Bounds on LiH₆⁷⁺ (centred hexagon, R = 1.5 bohr) carried over from other molecules

Two electrons move in the continuum around fixed nuclei: H(1), H(2), H(3), H(4), H(5) and H(6) go round a regular hexagon, at a distance R from Li at its centre, where R = 1.5. In atomic units Ĥ = h₁ + h₂ + 1/r₁₂, with h = −∇²/2 − 3/r_Li − 1/r_H(1) − 1/r_H(2) − 1/r_H(3) − 1/r_H(4) − 1/r_H(5) − 1/r_H(6). Energies omit the nuclear repulsion, 6·1/1.5 + 6·3/1.5 + 6·1/2.598 + 3·1/3 ≈ 19.309. The point group is D6h, with Li at (0, 0, 0) and H(1) at (1.50, 0, 0) and the others placed by symmetry. How well do certified results for other charges and sizes bound the energy E of its lowest singlet and triplet, with no new integral?

Bounds are rounded outwards (lower ones down, upper ones up), with L/κ and its weighted sum rounded down and the cost of missing charge up. Percentages come from the printed numbers.

Let another molecule have the certified lower bound L, and fit on some of these centres when enlarged κ times. Scaling gives κT − ΣZ/r + 1/r₁₂ ≥ L/κ with its charges Z, where T is the kinetic energy. Averaging over equivalent placings shares those charges out. From a library of solved molecules of comparable charge and size, a linear program picks some, with weights w that use no more repulsion than Ĥ has (Σw ≤ 1), and leave a share t = 1 − Σwκ ≥ 0 of T. If charges totalling z are missing once w is rounded down, they and tT are bounded like a hydrogenic atom, which costs z²/t for singlets and 5z²/(8t) for triplets. Then E is at least Σ wL/κ less that cost. Each row names a molecule, its charges and the centres that it is put on, and κ is the first two centres' distance here over that in the molecule (rounded up if irrational). The linear program is run with molecules of up to two, six and then seven centres, and a run is left out if it closes under a tenth of the remaining gap to the direct upper bound below.

singlets of diatomics | L | κ | Z at Li | Z at H(1) | L/κ | w
Li₂⁴⁺ (3, 3) on Li, H(1) | −11.539 | 1.5/2 = 0.75 | 3 | 0.5 | −15.386 | 0.192
C₂¹⁰⁺ (6, 6) on Li, H(1) | −44.857 | 1.5/1.25 = 1.2 | 6 | 1 | −37.381 | 0.403
N₂¹²⁺ (7, 7) on H(1), H(3) | −57.682 | 2.598076/1.5 ≈ 1.73206 | 0 | 7/3 | −33.303 | 0.214
weighted sum |  | 0.99826084 | 2.994 | 599/600 | −25.1455 | 0.809

With z = 0.006 + 6·1/600 and t = 0.00173916, E ≥ −25.1455 − 0.1472 = −25.2927.

singlets of up to five centres | L | κ | Z at Li | Z at H(1) | L/κ | w
LiH₄⁵⁺ (3, 1, 1, 1, 1) on Li, H(1), H(2), H(5), H(4) | −12.627 | 1.5/1.5 = 1 | 3 | 2/3 | −12.627 | 0.4
B₃¹³⁺ (5, 5, 5) on H(1), Li, H(4) | −42.865 | 1.5/1 = 1.5 | 5 | 5/3 | −28.577 | 0.2
He₄⁶⁺ (2, 2, 2, 2) on Li, H(1), H(3), H(5) | −9.140 | 1.5/2 = 0.75 | 2 | 1 | −12.187 | 0.4
weighted sum |  | 1 | 3 | 1 | −15.6410 | 1

No charge is missing, so E ≥ −15.6410. From above, the library's best singlet trial function for this shape, that of BeH₆⁸⁺ (4, 1, 1, 1, 1, 1, 1) on Li, H(1), H(2), H(3), H(4), H(5), H(6), with κ = 1, has T ≤ 13.641, 1/r₁₂ ≤ 2.189 and Σ1/r ≥ 7.369 at Li and 1.335 at H(1)/H(2)/H(3)/H(4)/H(5)/H(6), so E ≤ 13.641 + (2.189 − 3·7.369 − 6·1.335) ≤ −14.287.

triplets of diatomics | L | κ | Z at Li | Z at H(1) | L/κ | w
LiHe³⁺ (3, 2) on Li, H(1) | −7.841 | 1.5/3 = 0.5 | 3 | 1/3 | −15.682 | 0.329
BeLi⁵⁺ (4, 3) on Li, H(1) | −15.518 | 1.5/2 = 0.75 | 4 | 0.5 | −20.691 | 0.005
B₂⁸⁺ (5, 5) on H(1), H(3) | −29.508 | 2.598076/2 ≈ 1.29904 | 0 | 5/3 | −22.716 | 0.333
C₂¹⁰⁺ (6, 6) on Li, H(1) | −44.837 | 1.5/1.25 = 1.2 | 6 | 1 | −37.365 | 0.331
weighted sum |  | 0.99803032 | 2.993 | 5989/6000 | −25.1951 | 0.998

With z = 0.007 + 6·11/6000 and t = 0.00196968, E ≥ −25.1951 − 0.1029 = −25.2980.

triplets of up to four centres | L | κ | Z at Li | Z at H(1) | L/κ | w
He₄⁶⁺ (2, 2, 2, 2) on Li, H(1), H(3), H(5) | −8.758 | 1.5/2 = 0.75 | 2 | 1 | −11.678 | 1
weighted sum |  | 0.75 | 2 | 1 | −11.6780 | 1

With z = 1 and t = 0.25, E ≥ −11.6780 − 2.5000 = −14.1780.

triplets of up to seven centres | L | κ | Z at Li | Z at H(1) | L/κ | w
H₇⁵⁺ (1, 1, 1, 1, 1, 1, 1) on Li, H(1), H(2), H(3), H(4), H(5), H(6) | −4.397 | 1.5/3 = 0.5 | 1 | 1 | −8.794 | 0.624
BeH₆⁸⁺ (4, 1, 1, 1, 1, 1, 1) on Li, H(1), H(2), H(3), H(4), H(5), H(6) | −17.216 | 1.5/1.5 = 1 | 4 | 1 | −17.216 | 0.375
weighted sum |  | 0.687 | 2.124 | 0.999 | −11.9435 | 0.999

With z = 0.876 + 6·0.001 and t = 0.313, E ≥ −11.9435 − 1.5534 = −13.4969. From above, the library's best triplet trial function for this shape, that of BeH₆⁸⁺ (4, 1, 1, 1, 1, 1, 1) on Li, H(1), H(2), H(3), H(4), H(5), H(6), with κ = 1, has T ≤ 9.821, 1/r₁₂ ≤ 0.871 and Σ1/r ≥ 4.914 at Li and 1.374 at H(1)/H(2)/H(3)/H(4)/H(5)/H(6), so E ≤ 9.821 + (0.871 − 3·4.914 − 6·1.374) ≤ −12.294.

Solving this system directly shows the losses. In brackets is each bound's distance from the direct upper bound, relative to the ionization energy (the ion's ground energy, from a separate trial function, less this level's upper bound: −8.505 + 15.292 = 6.787 for ¹A₁g, −8.505 + 12.867 = 4.362 for ³E₁u):

spin | direct enclosure | direct, without electron repulsion | carried lower bounds | carried upper bound
singlet | [−15.292666, −15.292526] | −17.012 (25%) | −25.2927 (147%), −15.6410 (5.1%) | −14.287 (15%)
triplet | [−12.868758, −12.867815] | −13.644 (18%) | −25.2980 (285%), −14.1780 (30%), −13.4969 (14%) | −12.294 (13%)

The carried bounds alone put the triplet at least 0.7901 above the singlet.